Building a superpotential for the attractive Hellmann potential, one function at a time

In the continuum in three dimensions, H = −½∇² + V(r) in atomic units, with V(r) = −(1 + e^(−0.2r))/r. Bound the lowest level E with ℓ = 0 and with ℓ = 1 by factorizing H. Errors are relative to the binding energy.

Bounds are rounded outwards (lower ones down, upper ones up). Errors come from the printed numbers, unless stated otherwise; those marked "under" are worst cases, rounded up.

For ℓ = 0 and any φ(r), let A = d/dr − 1/r + φ. On reduced radial functions H = ½A†A + L, where L = V + ½(φ′ + 2φ/r − φ²), so E ≥ inf L (Barta), as A†A ≥ 0. If the solution of Au = 0 has a finite norm and energy, it gives the upper bound ⟨L⟩. Maximizing inf L is a convex problem. Of 27 candidate terms, each step adds the one that does best and can be rounded and proved in interval arithmetic, with near ties going to the shorter formula. A few of the others, picked by rank, are compared with it, using unrounded and uncertified optima. The tables give each step's bounds, L at a few radii, and the time to round and prove the lower bound. Errors are measured from the middle of the node count's interval.

1. Alone, a constant leaves an error of 10%. Using 1/(2 + r) instead would make it 2.2 times as large, and using e^(−0.5r) instead would make it 2.7 times as large. With φ = 2, L = 1/r − 2 − e^(−0.2r)/r ≥ −2, tightest at r = ∞. Here u = r exp(−2r).
2. Adding 1/(2 + r) removes 93% of the error. That gain would be 98% as large with e^(−0.5r), 56% with 1/r and under 1% with r e^(−r). With φ = 1.91 + 0.22/(2 + r), L = 0.91/r − 1.82405 − e^(−0.2r)/r + 0.22/(r(2 + r)) − 0.4202/(2 + r) − 0.1342/(2 + r)² ≥ −1.828, tightest at r ≈ 0.49. Here u = r (2 + r)^(−0.22) exp(−1.91r).
3. Adding r e^(−0.5r) removes 98% of the error. That gain would be 99% as large with e^(−r), 92% with r/√(1 + r²) and under 1% with 1/r. With φ = 1.9049 + 0.1906/(2 + r) + 0.03643r e^(−0.5r), L = 0.9049/r − 1.814322005 − e^(−0.2r)/r + 0.1906/(r(2 + r)) − 0.36307394/(2 + r) + 0.054645e^(−0.5r) − 0.078503007r e^(−0.5r) − 0.11346418/(2 + r)² − 0.006943558r e^(−0.5r)/(2 + r) − 0.00066357245r²e^(−r) ≥ −1.81443, tightest at r ≈ 0.19 and 0.85.
4. Adding r/√(1 + r²) removes 50% of the error. That gain would be 65% as large with r e^(−r²). With φ = 1.916 + 0.168/(2 + r) + 0.045r e^(−0.5r) − 0.01192r/√(1 + r²), φ′ = −0.168/(2 + r)² + 0.0225(2 − r)e^(−0.5r) − 0.01192/(1 + r²)^(3/2) and L ≥ −1.81426, tightest at r ≈ 0.41 and 1.0.

A validated node count gives −1.81408726 < E < −1.81408725.
step | lower | error | upper | error | L(0.08) | L(0.33) | L(0.67) | L(1.2) | L(2) | time
1 | −2 | 10% | −1.814058 | 0.0016% | −1.80 | −1.81 | −1.81 | −1.82 | −1.84 | 6 ms
2 | −1.828 | 0.77% | −1.814052 | 0.0019% | −1.662 | −1.822 | −1.824 | −1.808 | −1.790 | 40 ms
3 | −1.81443 | 0.019% | −1.81408665 | 0.000033% | −1.81380 | −1.81432 | −1.81437 | −1.81409 | −1.81036 | 0.1 s
4 | −1.81426 | 0.0095% | −1.81408695 | 0.000017% | −1.81374 | −1.81424 | −1.81422 | −1.81422 | −1.81181 | 0.2 s

Refitting without one term multiplies the final unrounded error by 170 (a constant), 17 (1/(2 + r)), 8.2 (r e^(−0.5r)) and 2.0 (r/√(1 + r²)).

For ℓ = 1, L = V + ½(φ′ + 4φ/r − φ²).

1. Alone, 1/(10 + r) leaves an error of 10%. Using e^(−0.1r) instead would make it 1.2 times as large, and using 1/√r instead would make it 4.1 times as large. With φ = 12/(10 + r), L = −1/r − e^(−0.2r)/r + 24/(r(10 + r)) − 78/(10 + r)² ≥ −0.378, tightest at r ≈ 2.1. Here u = r² (10 + r)⁻¹².
2. Adding a constant removes 99% of the error. That gain would be 98% as large with r/√(25 + r²). With φ = 2.05/(10 + r) + 0.7995, L = 0.599/r − 0.319600125 − e^(−0.2r)/r + 4.1/(r(10 + r)) − 1.638975/(10 + r) − 3.12625/(10 + r)² ≥ −0.34274, tightest at r ≈ 1.8 and 13. Here u = r² (10 + r)^(−2.05) exp(−0.7995r).
3. Adding e^(−0.5r) removes 97% of the error. That gain would be 98% as large with r e^(−0.2r). With φ = 2.168/(10 + r) + 0.79297 − 0.00977e^(−0.5r), L = 0.58594/r − 0.31440071045 − e^(−0.2r)/r + 4.336/(r(10 + r)) − 1.71915896/(10 + r) − 0.01954e^(−0.5r)/r + 0.0101898169e^(−0.5r) − 3.434112/(10 + r)² + 0.02118136e^(−0.5r)/(10 + r) − 0.00004772645e^(−r) ≥ −0.342238, tightest at r ≈ 2.0.

A validated node count gives −0.342224904 < E < −0.342224903.
step | lower | error | upper | error | L(0.6) | L(1.4) | L(2.4) | L(3.8) | L(7) | time
1 | −0.378 | 10% | −0.3388 | 1.0% | −0.065 | −0.351 | −0.375 | −0.338 | −0.246 | 20 ms
2 | −0.34274 | 0.15% | −0.34222459 | 0.000092% | −0.33726 | −0.34252 | −0.34258 | −0.34204 | −0.34203 | 50 ms
3 | −0.342238 | 0.0038% | −0.3422249036 | under 2×10⁻⁷% | −0.342145 | −0.342226 | −0.342236 | −0.342217 | −0.342235 | 0.1 s

At step 2 the dual optimum (uncertified), the lowest-energy distribution that these terms can't rule out, puts probabilities 0.89 and 0.11 at r ≈ 1.88 and 12.9. Its ⟨r⟩ ≈ 3.09 and ⟨V⟩ ≈ −0.808 compare with the true 2.61 and −0.806.

These factorizations alone put the excitation energy between 1.47184 and 1.47204.